A one-dimensional cluster A₂B with contact forces

The real line holds two bosons A of mass 4 and one particle B of mass 1. H = Σpᵢ²/2mᵢ + Σgᵢⱼδ(xᵢ − xⱼ) over three pairs (ħ = 1), where g(AA) = −1 and g(AB) = −3. Is A₂B stable, and where is the bottom E of its spectrum?

Decimal bounds, including those on the margin of stability, are rounded outwards (lower ones down, upper ones up). Percentages come from the printed bounds.

A pair of reduced mass μ has the cusp exp(−κ|x|), with κ = −μg: κ(AA) = 1 × 2 = 2 and κ(AB) = 3 × 4/5 = 12/5. So A₂ is bound at −½ × 2 × 1 = −1 and AB is bound at −½ × 12/5 × 3 = −18/5.

Hall–Post: the internal kinetic energy is the sum of the pairs' relative ones with weights (mᵢ + mⱼ)/9, and each weight divides that pair's energy. That gives E ≥ −1/(8/9) − 2 × (18/5)/(5/9) = −2817/200 = −14.0850.

Barta: E is at least the least Hψ/ψ of any positive ψ. The product ψ of the three cusps cancels every δ, and decays in each gap at the rate a = Σκ of the pairs spanning it. With vᵢ = −∂ᵢ ln ψ/mᵢ, the two orderings up to reflection have
ordering | a | v | Hψ/ψ = −Σ½mv² | probability
AAB | 22/5, 24/5 | −11/10, −1/10, 24/5 | −121/50 − 1/50 − 288/25 = −349/25 | 11/17
ABA | 22/5, 22/5 | −11/10, 0, 11/10 | −121/50 − 121/50 = −121/25 | 6/17
The least value, in AAB, proves E ≥ −349/25 = −13.9600. The probabilities go as 1/Πa, halved for ABA with no separate mirror image, and averaging gives E ≤ −913/85 ≤ −10.7411.

The v need not be a gradient. Squaring ∂ᵢ + mᵢvᵢ proves E ≥ −max Σ½mv² whenever the separation speeds of two neighbours, before and after their exchange, add up to at least −2g: 2 for AA and 6 for AB. The optimum rounds to this, with v reversed and negated in mirror images.
ordering | v | Σ½mv²
AAB | −1.04, −0.04, 4.28 | 11.3256
ABA | −1.68, 0, 1.68 | 11.2896
In AAB, for instance, AA has 2 × 1 = 2 and AB has 4.32 + 1.68 = 6 with ABA. Hence E ≥ −11.3256.

For an upper bound, let the rate in a gap depend freely on the two groups that it separates: a = 5 for A–AB and 4.4 for B–A₂.
ordering | probability | v | Σ½mv² | contacts Σga
AAB | 0.6944 | −1.25, 0.15, 4.4 | 12.85 | −5 − 13.2 = −18.2
ABA | 0.3056 | −1.25, 0, 1.25 | 6.250 | −15 − 15 = −30
The unrounded entries give E ≤ −10.9722, and sums of 3, 8 and 24 such functions, with identical particles told apart and then symmetrized, give −11.0370, −11.0641 and −11.0683 (0.70 s).

Against E ≤ −11.0683, relative gaps are 27% for Hall–Post, 26% for Barta and 2.2% for the unrounded v, whose bound is −11.3169 (6 ms). Uncertified, the optimum's multipliers (and the trial state) give probability 0.759 (0.713) to AAB and 0.241 (0.287) to ABA, while ⟨δ⟩ is 3.14 (3.40) for AA and 3.25 (3.12) for AB.

Thresholds are −18/5 for A + AB and −1 for B + A₂. So A₂B is stable, by at least 7.4683 and at most 7.7169, against A + AB.